A lower bound from overlapping impurity models for an open chain of 9 sites in the Hubbard model

The nine sites have one orbital each, and the eight bonds are 1–2–…–9. The Hamiltonian is H = −t Σ hᵢⱼ + U Σ nᵢ↑nᵢ↓, where hᵢⱼ = Σσ (c†ᵢσ cⱼσ + h.c.) hops along a bond. Here t = 1 and U = 6, so energies are in units of t.

We bound E₀, the lowest energy of this finite lattice model with eight electrons, by writing H as small impurity models plus free electrons.

Bounds are rounded outwards (lower ones down, upper ones up). Gaps and their percentages come from the printed numbers.

The one-electron levels are ±1.902, ±1.618, ±1.176, ±0.618 and 0, so eight free electrons close a shell below a gap of 0.618. The best determinant found, which breaks spin symmetry with |n↑ − n↓| up to 0.94, gives −3.462 and a Lanczos vector of spin 0 over 15,876 determinants gives E₀ ≤ −4.889. The difference, 1.427, serves as the correlation energy.

Let P be the spin-summed density matrix of free electrons at a temperature τ. For τ = 2, the best of seven tried for single sites, the chemical potential is −0.50 and the occupations, each rounded from its full value, are 1.34, 1.27, 1.17, 1.03, 0.88, 0.73, 0.60, 0.52 and 0.46. In P, site i is tied to just one other orbital, its bath fᵢ ∝ Σ Pᵢⱼcⱼ over j ≠ i. Since 6n↑n↓ = 3(n − 1)² + 3(n − 1), we take from H, for each site, the two-orbital piece 3(nᵢ − 1)² − vΣσ(c†ᵢσfᵢσ + h.c.) + a(nᵢ − 1) + b(Σσ f†ᵢσfᵢσ − 1), with fᵢ normalized. What remains has no interaction, and the lowest energies of all the parts add up to a lower bound, although the fᵢ overlap. A piece's lowest energy is taken over all electron numbers. Below, fᵢ is row i of 100P, rounded and without its smallest entries, for the first of the equivalent sites; v, a and b are tuned; and the slack is the piece's mean in the symmetry-averaged trial state less its bound.

sites | fᵢ ∝ | v | a | b | energy ≥ | slack
1, 9 | 24c₂ | 0.47 | 1.4 | 0.19 | −0.3084 | 0.091
2, 8 | 24c₁ + 23c₃ | 0.73 | 1.21 | 0 | −0.6550 | 0.194
3, 7 | 23c₂ + 23c₄ | 0.7 | 1.4 | 0 | −0.6335 | 0.276
4, 6 | 23c₃ + 23c₅ | 0.71 | 1.4 | 0 | −0.6482 | 0.224
5 | 23c₄ + 23c₆ | 0.7 | 1.4 | 0 | −0.6335 | 0.282

The 9 pieces add up to at least −5.1237. H's one-body matrix less theirs has eigenvalues e = −1.405, −1.403 (three times), −1.400, −1.397 (three times) and −1.395, and the remainder is Σ e(n − 1) over those orbitals, plus (U/2)(8 − 9) = −3. With 8 electrons Σ e(n − 1) is at least 1.371, so E₀ ≥ −3 + 1.371 − 5.1237 = −6.7527. The 9 pieces' slacks add up to 1.852, which is 99% of the 1.8637 between this and the upper bound. The pieces take so much hopping that the gap at the Fermi level shrinks from 0.618 to almost nothing in the remainder.

With P unrounded, τ sets how far the baths reach. A piece can also be a bond with its baths (orthogonalized to it and each other), any one-body terms and tuned shares of U. Each bound is found and verified in about 0.1 s for sites and 0.4 s for bonds, and gaps are shares of the correlation energy.

τ | neighbours' share of Σ Pᵢⱼ², i ≠ j | E₀ ≥ from 9 sites | gap | E₀ ≥ from 8 bonds | gap
0.1 | 84% | −7.738 | 200% | −6.152 | 89%
0.2 | 90% | −7.586 | 189% | −6.093 | 84%
0.3 | 93% | −7.401 | 176% | −6.001 | 78%
0.5 | 97% | −7.068 | 153% | −5.786 | 63%
0.7 | 99% | −6.870 | 139% | −5.629 | 52%
1 | 99% | −6.742 | 130% | −5.550 | 46%
2 | 99.9% | −6.683 | 126% | −5.631 | 52%

At τ = 1, the 7 connected triples with their baths (up to six orbitals, 11 s) give E₀ ≥ −5.177, a gap of 20%. Without baths, the bounds and gaps are −10.628 (402%) for sites, −7.526 (185%) for bonds, −5.585 (49%) for triples and −5.179 (20%) for connected sets of four. At best, −5.177 ≤ E₀ ≤ −4.889. At other U, the best of those temperatures give:

U | best determinant | E₀ ≤ | τ | E₀ ≥ from sites | gap | τ | E₀ ≥ from bonds | gap
0.5 | −9.7293 | −9.7717 | 0.1 | −9.8443 | 171% | 0.1 | −9.7954 | 56%
1 | −8.833 | −9.002 | 0.1 | −9.259 | 152% | 0.1 | −9.082 | 47%
2 | −7.061 | −7.706 | 0.5 | −8.476 | 119% | 0.7 | −7.941 | 36%
4 | −4.604 | −5.932 | 1 | −7.330 | 105% | 1 | −6.410 | 36%
8 | −2.928 | −4.245 | 2 | −6.313 | 157% | 1 | −5.019 | 59%